Bounds on LiHe₂H⁶⁺ (centred triangle, R = 1.25 bohr) carried over from other molecules

Two electrons move in the continuum around fixed nuclei: Li, He(1) and He(2) form an equilateral triangle, at a distance R from H at its centre, where R = 1.25. In atomic units Ĥ = h₁ + h₂ + 1/r₁₂, with h = −∇²/2 − 1/r_H − 3/r_Li − 2/r_He(1) − 2/r_He(2). Energies omit the nuclear repulsion, 2·2/1.25 + 3/1.25 + 4/2.165 + 2·6/2.165 ≈ 12.990. The point group is C2v, with H at (0, 0, −0.16), Li at (0, 0, 1.09), He(1) at (0, 1.08, −0.78) and He(2) at (0, −1.08, −0.78). How well do certified results for other charges and sizes bound the energy E of its lowest singlet and triplet, with no new integral?

Bounds are rounded outwards (lower ones down, upper ones up), with L/κ and its weighted sum rounded down and the cost of missing charge up. Percentages come from the printed numbers.

Let another molecule have the certified lower bound L, and fit on some of these centres when enlarged κ times. Scaling gives κT − ΣZ/r + 1/r₁₂ ≥ L/κ with its charges Z, where T is the kinetic energy. Averaging over equivalent placings shares those charges out. From a library of solved molecules of comparable charge and size, a linear program picks some, with weights w that use no more repulsion than Ĥ has (Σw ≤ 1), and leave a share t = 1 − Σwκ ≥ 0 of T. If charges totalling z are missing once w is rounded down, they and tT are bounded like a hydrogenic atom, which costs z²/t for singlets and 5z²/(8t) for triplets. Then E is at least Σ wL/κ less that cost. Each row names a molecule, its charges and the centres that it is put on, and κ is the first two centres' distance here over that in the molecule (rounded up if irrational).

singlets of diatomics | L | κ | Z at H | Z at Li | Z at He(1) | L/κ | w
Li₂⁴⁺ (3, 3) on Li, He(1) | −10.670 | 2.165064/3 ≈ 0.72169 | 0 | 3 | 1.5 | −14.785 | 0.47
Li₂⁴⁺ (3, 3) on He(1), He(2) | −10.670 | 2.165064/3 ≈ 0.72169 | 0 | 0 | 3 | −14.785 | 0.129
B₂⁸⁺ (5, 5) on H, Li | −34.558 | 1.25/1 = 1.25 | 5 | 5 | 0 | −27.647 | 0.2
C₂¹⁰⁺ (6, 6) on Li, He(1) | −44.857 | 2.165064/1.25 ≈ 1.73206 | 0 | 6 | 3 | −25.899 | 0.098
C₂¹⁰⁺ (6, 6) on He(1), He(2) | −43.354 | 2.165064/1.5 ≈ 1.44338 | 0 | 0 | 6 | −30.037 | 0.101
weighted sum |  | 0.99781557 | 1 | 2.998 | 1.992 | −19.9575 | 0.998

With z = 0.002 + 2·0.008 and t = 0.00218443, E ≥ −19.9575 − 0.1484 = −20.1059.

singlets of up to three centres | L | κ | Z at H | Z at Li | Z at He(1) | L/κ | w
Li₂He⁶⁺ (3, 2, 3) on Li, H, He(1) | −13.736 | 1.25/1.5 = 5/6 | 2 | 3 | 1.5 | −16.484 | 0.293
Be₂Li⁹⁺ (4, 3, 4) on Li, H, He(1) | −24.262 | 1.25/1.25 = 1 | 3 | 4 | 2 | −24.262 | 0.137
LiHe₂⁵⁺ (3, 2, 2) on Li, He(1), He(2) | −11.419 | 2.165064/2 ≈ 1.08254 | 0 | 3 | 2 | −10.549 | 0.284
Be₃¹⁰⁺ (4, 4, 4) on Li, He(1), He(2) | −29.317 | 2.165064/1.25 ≈ 1.73206 | 0 | 4 | 4 | −16.927 | 0.178
weighted sum |  | 74768603/75000000 | 0.997 | 2.991 | 1.9935 | −14.1627 | 0.892

With z = 0.003 + 0.009 + 2·0.0065 and t = 231397/75000000, E ≥ −14.1627 − 0.2026 = −14.3653.

singlets of up to four centres | L | κ | Z at H | Z at Li | Z at He(1) | L/κ | w
Be₂Li⁹⁺ (4, 3, 4) on Li, H, He(1) | −24.262 | 1.25/1.25 = 1 | 3 | 4 | 2 | −24.262 | 0.023
NC¹¹⁺ (7, 6) on Li, He(1) | −56.939 | 2.165064/1 ≈ 2.16507 | 0 | 7 | 3 | −26.299 | 0.047
He₃H⁵⁺ (1, 2, 2, 2) on H, Li, He(1), He(2) | −6.476 | 1.25/2.5 = 0.5 | 1 | 2 | 2 | −12.952 | 0.214
LiHeH₂⁵⁺ (1, 3, 2, 1) on H, Li, He(1), He(2) | −11.861 | 1.25/1.25 = 1 | 1 | 3 | 1.5 | −11.861 | 0.508
Li₃H⁸⁺ (1, 3, 3, 3) on H, Li, He(1), He(2) | −18.426 | 1.25/1 = 1.25 | 1 | 3 | 3 | −14.741 | 0.206
weighted sum |  | 0.99725829 | 0.997 | 2.991 | 1.995 | −13.6279 | 0.998

With z = 0.003 + 0.009 + 2·0.005 and t = 0.00274171, E ≥ −13.6279 − 0.1766 = −13.8045. From above, the library's best singlet trial function for this shape, that of LiHeH₂⁵⁺ (1, 3, 2, 1) on H, Li, He(1), He(2), with κ = 1, has T ≤ 6.736, 1/r₁₂ ≤ 1.397 and Σ1/r ≥ 1.884 at H, 4.975 at Li, 1.089 at He(1) and 1.001 at He(2), so E ≤ 6.736 + (1.397 − 1.884 − 3·4.975 − 2·1.089 − 2·1.001) ≤ −12.856.

triplets of diatomics | L | κ | Z at H | Z at Li | Z at He(1) | L/κ | w
Li₂⁴⁺ (3, 3) on Li, He(1) | −10.670 | 2.165064/3 ≈ 0.72169 | 0 | 3 | 1.5 | −14.785 | 0.427
Li₂⁴⁺ (3, 3) on He(1), He(2) | −10.670 | 2.165064/3 ≈ 0.72169 | 0 | 0 | 3 | −14.785 | 0.039
BeLi⁵⁺ (4, 3) on H, He(1) | −17.246 | 1.25/1.25 = 1 | 4 | 0 | 1.5 | −17.246 | 0.235
B₂⁸⁺ (5, 5) on H, He(1) | −34.001 | 1.25/1 = 1.25 | 5 | 0 | 2.5 | −27.201 | 0.011
C₂¹⁰⁺ (6, 6) on Li, He(1) | −43.352 | 2.165064/1.5 ≈ 1.44338 | 0 | 6 | 3 | −30.036 | 0.286
weighted sum |  | 0.99786422 | 0.995 | 2.997 | 1.9955 | −19.8322 | 0.998

With z = 0.005 + 0.003 + 2·0.0045 and t = 0.00213578, E ≥ −19.8322 − 0.0846 = −19.9168.

triplets of up to three centres | L | κ | Z at H | Z at Li | Z at He(1) | L/κ | w
He₃⁴⁺ (2, 2, 2) on Li, H, He(1) | −7.241 | 1.25/2 = 0.625 | 2 | 2 | 1 | −11.586 | 0.175
LiHe₂⁵⁺ (3, 2, 2) on Li, H, He(1) | −10.130 | 1.25/2 = 0.625 | 2 | 3 | 1 | −16.208 | 0.324
LiHe₂⁵⁺ (3, 2, 2) on Li, He(1), He(2) | −10.715 | 2.165064/2 ≈ 1.08254 | 0 | 3 | 2 | −9.899 | 0.175
Be₃¹⁰⁺ (4, 4, 4) on Li, He(1), He(2) | −28.469 | 2.165064/1.25 ≈ 1.73206 | 0 | 4 | 4 | −16.437 | 0.287
weighted sum |  | 0.99842072 | 0.998 | 2.995 | 1.997 | −13.7287 | 0.961

With z = 0.002 + 0.005 + 2·0.003 and t = 0.00157928, E ≥ −13.7287 − 0.0669 = −13.7956.

triplets of up to four centres | L | κ | Z at H | Z at Li | Z at He(1) | L/κ | w
LiHe₂⁵⁺ (3, 2, 2) on Li, He(1), He(2) | −10.715 | 2.165064/2 ≈ 1.08254 | 0 | 3 | 2 | −9.899 | 0.21
BHe₂⁷⁺ (5, 2, 2) on Li, He(1), He(2) | −21.718 | 2.165064/1.5 ≈ 1.44338 | 0 | 5 | 2 | −15.047 | 0.073
He₃H⁵⁺ (1, 2, 2, 2) on H, Li, He(1), He(2) | −6.463 | 1.25/2.5 = 0.5 | 1 | 2 | 2 | −12.926 | 0.147
LiH₃⁴⁺ (1, 3, 1, 1) on H, Li, He(1), He(2) | −8.796 | 1.25/1.5 = 5/6 | 1 | 3 | 1 | −10.556 | 0.284
Li₃He⁹⁺ (2, 3, 3, 3) on H, Li, He(1), He(2) | −20.431 | 1.25/1 = 1.25 | 2 | 3 | 3 | −16.345 | 0.284
weighted sum |  | 149680021/150000000 | 0.999 | 2.993 | 1.996 | −12.7173 | 0.998

With z = 0.001 + 0.007 + 2·0.004 and t = 319979/150000000, E ≥ −12.7173 − 0.0751 = −12.7924. From above, the library's best triplet trial function for this shape, that of LiHeH₂⁵⁺ (1, 3, 2, 1) on H, Li, He(1), He(2), with κ = 1, has T ≤ 6.483, 1/r₁₂ ≤ 0.551 and Σ1/r ≥ 1.941 at H, 3.559 at Li, 2.224 at He(1) and 1.041 at He(2), so E ≤ 6.483 + (0.551 − 1.941 − 3·3.559 − 2·2.224 − 2·1.041) ≤ −12.114.

Solving this system directly shows the losses. In brackets is each bound's distance from the direct upper bound, relative to the ionization energy (the ion's ground energy, from a separate trial function, less this level's upper bound: −7.223 + 12.900 = 5.677 for ¹A₁, −7.223 + 12.264 = 5.041 for ³A₁):

spin | direct enclosure | direct, without electron repulsion | carried lower bounds | carried upper bound
singlet | [−12.900846, −12.900685] | −14.468 (28%) | −20.1059 (127%), −14.3653 (26%), −13.8045 (16%) | −12.856 (0.79%)
triplet | [−12.2649188, −12.2648326] | −12.869 (12%) | −19.9168 (152%), −13.7956 (30%), −12.7924 (10%) | −12.114 (3.0%)

The carried bounds alone put the triplet at least 0.0636 above the singlet.